Partition function of an Ising ferromagnet on a preferential-attachment graph

Spins σ = ±1 on sites a to m have H = −ΣJσσ′ over 22 bonds.
J = 1: ae, ak, bd, bf, bg, bh, ei, gk, ij, im
J = 2: ac, cd, ce, cf, cg, em
J = 3: ah, ai, aj, al, bc, jl
Bound ln Z at kT = 4.

Bounds are rounded outwards (lower ones down, upper ones up), and the gaps between them come from the printed numbers.

As a trial state, keep only the tree ac, ah, ai, aj, bc, cd, ce, cf, cg, em, gk, jl. Correlations multiply along it, with t₁ = tanh(1/4) = 0.24492, t₂ = tanh(1/2) = 0.46212 and t₃ = tanh(3/4) = 0.63515, so the other bonds' J⟨σσ⟩ are: ae via c, t₂²; ak via cg, t₁t₂²; al via j, 3t₃²; bd via c, t₂t₃; bf via c, t₂t₃; bg via c, t₂t₃; bh via ca, t₂t₃²; ei via ca, t₂²t₃; ij via a, t₃²; im via ace, t₂³t₃. Gibbs–Bogoliubov adds (t₂² + 3t₂t₃ + 4t₃² + t₁t₂² + t₂²t₃ + t₂t₃² + t₂³t₃)/T to 13 ln 2 + 6 ln cosh(1/2) + 5 ln cosh(3/4) + ln cosh(1/4), so ln Z ≥ 11.840. Retuning the tree's correlations gives 12.298, with ac moving most, to 0.82.

If a random tree contains each bond with probability ρ, then H is the mean of tree models with couplings J/ρ, and convexity bounds ln Z from above. With the two trees
ak, al, bc, bd, bf, bh, ce, cg, ei, em, ij, jl
ac, ae, ah, ai, aj, bc, bg, cd, cf, gk, im, jl
equally likely, ln Z ≤ 13 ln 2 + 3 ln cosh(1) + 5 ln cosh(1/2) + 2 ln cosh(3/2) + 2 ln cosh(3/4) ≤ 13.141. Weighting all spanning trees by Π|J| makes ρ = |J| times the effective resistance: it runs from about 0.30 on ae to about 0.82 on ah. The unrounded values give 13.016.

Any n sites can hold Σρ ≤ n − 1, and within that limit the best ρ evens out |J|/ρ. Taking the densest part each time, and then contracting it, gives aj, al, jl, with Σ|J| = 9 for two tree bonds; then ai, ij, with Σ|J| = 4 for one tree bond; then ac, ae, ah, bc, bh, ce, ei, with Σ|J| = 13 for four tree bonds; then bd, bf, bg, cd, cf, cg, em, im, with Σ|J| = 12 for four tree bonds; then ak, gk, with Σ|J| = 2 for one tree bond. So ln Z ≤ 13 ln 2 + 2 ln cosh(9/8) + ln cosh(1) + 4 ln cosh(13/16) + 4 ln cosh(3/4) + ln cosh(1/2) ≤ 12.859, whatever the signs.

Splitting Z by the relative signs of some spins merges them into one, which feels the sum of their fields. Each line bounds one branch's ln Z with its own best ρ, after any constant ΣJσσ′/T among the merged spins.
a = e: field 4c + 3h + 4i + 3j + k + 3l + 2m; 1/4 + 12 ln 2 + 3 ln cosh(7/6) + ln cosh(1) + 2 ln cosh(7/8) + 4 ln cosh(3/4) + ln cosh(1/2) ≤ 12.5371
a = −e: field 3h + 2i + 3j + k + 3l − 2m; −1/4 + 12 ln 2 + 2 ln cosh(9/8) + 7 ln cosh(3/4) + 2 ln cosh(3/8) ≤ 11.0772
a = e = j: field 4c + 3h + 5i + k + 6l + 2m; 1 + 11 ln 2 + ln cosh(3/2) + ln cosh(5/4) + ln cosh(1) + 2 ln cosh(7/8) + 4 ln cosh(3/4) + ln cosh(1/2) ≤ 12.387
a = e = −j: field 4c + 3h + 3i + k + 2m; −1/2 + 11 ln 2 + ln cosh(1) + 2 ln cosh(7/8) + 5 ln cosh(3/4) + ln cosh(1/2) ≤ 9.654
a = −e = j: field 3h + 3i + k + 6l − 2m; 1/2 + 11 ln 2 + ln cosh(3/2) + 7 ln cosh(3/4) + 2 ln cosh(3/8) ≤ 10.926
a = −e = −j: field 3h + i + k − 2m; −1 + 11 ln 2 + 5 ln cosh(3/4) + 2 ln cosh(1/2) + 2 ln cosh(3/8) ≤ 8.294
The table sums Z over these branches and those of further splits, giving each its own retuned tree for the lower bound. The spins are picked greedily for the upper bound, in an untimed search. Gaps are relative to ln Z − 13 ln 2, which by enumeration is 3.440.
spins merged | ln Z ≥ | ln Z ≤ | gap | time
ae | 12.368 | 12.746 | 11% | 0.1 s
aej | 12.394 | 12.660 | 7.7% | 0.2 s
aejb | 12.413 | 12.600 | 5.4% | 0.3 s
aejbc | 12.426 | 12.530 | 3.0% | 0.6 s
aejbci | 12.434 | 12.483 | 1.4% | 0.9 s
aejbcig | 12.450 | 12.451 | 0.029% | 0.2 s

Of eight rings of 3 bonds, none is frustrated; of nine rings of 4 bonds, none is frustrated. Enumeration gives the levels −40 (×2), −36 (×2), −34 (×6), −32 (×6), … and ln Z = 12.451. Bethe's choice ρ = 1 gives 11.590, which the bounds already show to be too low. At other temperatures, without branching, ln Z is bounded as follows.
T | tree ≥ | exact | reweighted ≤
16 | 9.16 | 9.20 | 9.28
8 | 9.70 | 9.82 | 10.06
2 | 21.02 | 21.04 | 21.21
1 | 40.71 | 40.72 | 40.73